Bazley's bounds for two particles on a sphere around a magnetic monopole, with Lorentzian repulsion

Two charged particles on a sphere that is pierced evenly by two flux quanta have H = ½(π₁² + π₂²) + V, with V = 5/(0.25 + r²) along the chord r, for unit radius. The π are kinetic momenta, every Landau level is kept, and there is no Zeeman term. E is the second level with total angular momentum 0, whose states are spatially symmetric.

Bounds are rounded outwards (lower ones down, upper ones up). Gaps come from the printed numbers.

Write the state as f(r) times the free state in the lowest Landau level. On f, H = 1 + K + V, and means ⟨…⟩ have the weight r⁵ on [0, 2]. Here Krᵏ = ¼k(k + 6) rᵏ − k(k + 4) rᵏ⁻², so Kr² = −12 + 4r² and Kr⁴ = −32r² + 10r⁴. ⟨Krᵏ⟩ = 0 gives ⟨r²⟩ = 3, ⟨r⁴⟩ = 48/5, ⟨r⁶⟩ = 32, ⟨r⁸⟩ = 768/7 and ⟨r¹⁰⟩ = 384.

K has eigenfunctions f₀ = 1, f₁ = 1 − (1/3)r² and f₂ = 1 − (5/6)r² + (5/32)r⁴, at 0, 4 and 10, and ⟨f₁²⟩ = ⟨1 − (2/3)r² + (1/9)r⁴⟩ = 1 − 2 + 16/15 = 1/15 and ⟨f₂²⟩ = ⟨1 − (5/3)r² + (145/144)r⁴ − (25/96)r⁶ + (25/1024)r⁸⟩ = 1 − 5 + 29/3 − 25/3 + 75/28 = 1/84. If P projects on the first n, Schwarz's inequality gives Bazley's V ≥ P(PV⁻¹P)⁻¹P. K plus this smaller operator is an n × n matrix with all other levels untouched, so its levels are lower bounds. V⁻¹ = (0.25 + r²)/5 needs
⟨f₀|0.25 + r²|f₀⟩ = ⟨1/4 + r²⟩ = 1/4 + 3 = 13/4
⟨f₀|0.25 + r²|f₁⟩ = ⟨1/4 + (11/12)r² − (1/3)r⁴⟩ = 1/4 + 11/4 − 16/5 = −1/5
⟨f₁|0.25 + r²|f₁⟩ = ⟨1/4 + (5/6)r² − (23/36)r⁴ + (1/9)r⁶⟩ = 1/4 + 5/2 − 92/15 + 32/9 = 31/180
⟨f₀|0.25 + r²|f₂⟩ = ⟨1/4 + (19/24)r² − (305/384)r⁴ + (5/32)r⁶⟩ = 1/4 + 19/8 − 61/8 + 5 = 0
⟨f₁|0.25 + r²|f₂⟩ = ⟨1/4 + (17/24)r² − (1219/1152)r⁴ + (485/1152)r⁶ − (5/96)r⁸⟩ = 1/4 + 17/8 − 1219/120 + 485/36 − 40/7 = −8/315
⟨f₂|0.25 + r²|f₂⟩ = ⟨1/4 + (7/12)r² − (815/576)r⁴ + (1085/1152)r⁶ − (3125/12288)r⁸ + (25/1024)r¹⁰⟩ = 29/1008.
Normalized, V⁻¹ ≈ [[0.6500, −0.1549, 0], [−0.1549, 0.5167, −0.1803], [0, −0.1803, 0.4833]], which is inverted before rounding.
For n = 2, inverting and adding K gives [[1.65687, 0.49680], [0.49680, 6.08445]], with second eigenvalue 3.87066 + √(2.21379² + 0.49680²) ≈ 6.140 < 10, so E − 1 ≥ 6.139.
For n = 3, inverting and adding K gives [[1.676, 0.578, 0.216], [0.578, 6.424, 0.904], [0.216, 0.904, 12.406]], with second eigenvalue 6.353 < 18, so E − 1 ≥ 6.352.

Rayleigh–Ritz in the same functions gives upper bounds. Here are the bounds on E − 1, with gaps relative to V's shift of this level, about 2.38.
n | lower | upper | gap
2 | 6.139 | 6.603 | 19%
3 | 6.352 | 6.388 | 1.5%
4 | 6.3740 | 6.3797 | 0.24%
8 | 6.378700 | 6.378725 | 0.0011%
16 | 6.3787230301 | 6.3787230339 | 1.6×10⁻⁷%
Inner projections and Rayleigh–Ritz on 12 powers of r, odd ones included (70 ms), give 6.37872303361 ≤ E − 1 ≤ 6.37872303377. Altogether 7.37872303361 ≤ E ≤ 7.37872303377.